Is there a gap in a qutrit chain with the moves 02 ↔ 11 and 12 ↔ 21?

Each site of an infinite chain has the states |0⟩, |1⟩, |2⟩, and H = Σhᵢ, where hᵢ acts on 2 consecutive sites as P₁ + P₂ + P₃, with orthogonal projectors on
P₁: 3|02⟩ − |11⟩
P₂: |12⟩ − 2|21⟩
P₃: the span of |01⟩, |20⟩, |22⟩
Bound Δ, the infimum of the positive spectrum over all finite defects and domain walls between zero-energy states.

All bounds are rounded outwards (lower ones down, upper ones up). The percentage width comes from the printed bounds, as does the percentage after “at least”, which is rounded down.

The moves conserve the count N(1) + 2N(2). Up to period 3, the repeating pattern on which no term acts is 0.

Upper bounds. H maps a finite defect in such patterns only to other shapes and positions of it, and any positive level among these is at least Δ. A search of hundreds of defects for low levels gave these examples:
- …000 201 000… and …000 1101 000… form a closed class, which stays in place. On it 10H = [[29,−3], [−3,21]]. Here the lowest level is 2.
- …000 1 000… cannot move. On it H = 1.
- …000 12 000…, …000 21 000…, …000 111 000… and …000 102 000… form a closed class, which stays in place. On it 10H = [[22,−4,0,0], [−4,17,−3,0], [0,−3,12,−3], [0,0,−3,29]]. Here the lowest level is at most 0.9954, a root of 500x⁴ − 4000x³ + 11435x² − 13720x + 5781.

On 3 sites, h₁+h₂ splits the strings on which it acts into connected classes:
001 (and 3 more with this spectrum): 1
002 011: [[9,−3], [−3,11]]/10, characteristic polynomial 10x² − 20x + 9, eigenvalues (10 − √10)/10, (10 + √10)/10
012 021 102 111: [[12,−4,0,0], [−4,17,0,−3], [0,0,9,−3], [0,−3,−3,2]]/10, characteristic polynomial 500x⁴ − 2000x³ + 2535x² − 1070x + 36, eigenvalues 0.0368, 0.954, 1.05, 1.96
020 110: [[19,−3], [−3,1]]/10, characteristic polynomial 10x² − 20x + 1, eigenvalues (10 − 3√10)/10, (10 + 3√10)/10
022 112 121 202 211: [[19,−3,0,0,0], [−3,3,−4,0,0], [0,−4,10,0,−4], [0,0,0,19,−3], [0,0,−4,−3,9]]/10, characteristic polynomial (x − 2)(1250x⁴ − 5000x³ + 6175x² − 2350x + 87), eigenvalues 0.0414, 0.624, 1.38, 1.96, …
120 210: [[6,−2], [−2,4]]/5, characteristic polynomial 5x² − 10x + 4, eigenvalues (5 − √5)/5, (5 + √5)/5
122 212 221: [[6,−2,0], [−2,5,−2], [0,−2,9]]/5, eigenvalues 3/5, 7/5, 2
201 (and 2 more with this spectrum): 2

A short certificate, checked exactly, is M = 0.22{h₁,h₂} + 0.59{h₂,h₃} + 0.19{h₃,h₄} + 0.6{h₁,h₃} + 0.4{h₂,h₄} + {h₁,h₄} + ΣᵢΣ_P aᵢ(P) Pᵢ ≥ 0, where h = ΣP:
projector | a₁, a₂, a₃, a₄ | 1 − Σa
P₁ | 0.35, 0.5, 0, 0.02 | 0.13
P₂ | 0.03, 0.4, 0.46, −0.02 | 0.13
P₃ | 0.05, 0.43, 0.37, 0.02 | 0.13
The anticommutators have total weight 1 at each distance up to 3, as in H², and farther terms commute and have products ≥ 0. So the translates of M add up to at most H² − 0.13H, and Δ ≥ 0.13.

Lower bounds. Let εₘ be the least nonzero level of m consecutive terms with open ends. Terms more than 1 apart commute, so their products are ≥ 0, and ‖h‖ ≤ 1. Squaring the block and adding its translates, as Knabe did, then gives Δ ≥ (mεₘ − 1)/(m − 1), which no length below makes positive. More flexibly, a semidefinite program makes Σᵢⱼhᵢhⱼ/(m − |i − j|) − γΣhᵢ/m + Y⊗1 − 1⊗Y ≥ 0 on the block, where Y acts on the excited states of m − 1 terms, within each class of strings that they connect. Over all translates Y cancels and only distant products are missing, so H² ≥ γH and Δ ≥ γ.
m | largest matrix | εₘ ≥ | in the class of | unknowns in Y | γ | seconds
2 | 5 | 0.0367 | 012 | 5 | fails (≈ −0.14) | 0.02
3 | 12 | 0.0513 | 0200 | 47 | 0.175 | 0.1
4 | 30 | 0.0513 | 02000 | 256 | 0.266 | 0.4
5 | 76 | 0.0513 | 020000 | 1557 | 0.347 | 2
6 | 196 | 0.0513 | 0200000 | – | not run | 0.2

What mattered at m = 5. Each version of that inequality is limited by a worst block state (uncertified), whose products at distance 0, 1, … add up to about the best γ, in units of its energy. With Y = 0 it has 50, 50, ≈0, ≈0, ≈0% of its energy on successive terms, whereas Y forces equal shares.
version | % of its energy in the leading parts of h | products by distance | γ
Y = 0 | P₁: 50, P₃: 50 | 1.000, −1.186, ≈0, ≈0, ≈0 | none
no products beyond distance 1 | P₂: 57, P₁: 28, P₃: 15 | 1.0000, −0.9682 | 0.0318
full | P₂: 56, P₁: 37, P₃: 7 | 1.000, −0.920, 0.117, 0.097, 0.053 | 0.347

So 0.347 ≤ Δ ≤ 0.9954, a width of 65% of the upper bound. The level ε₆ ≤ 0.0514, with 50, 50, ≈0, ≈0, ≈0, ≈0% of its energy on successive terms, lies at least 85% below Δ: the ends put it inside the bulk gap.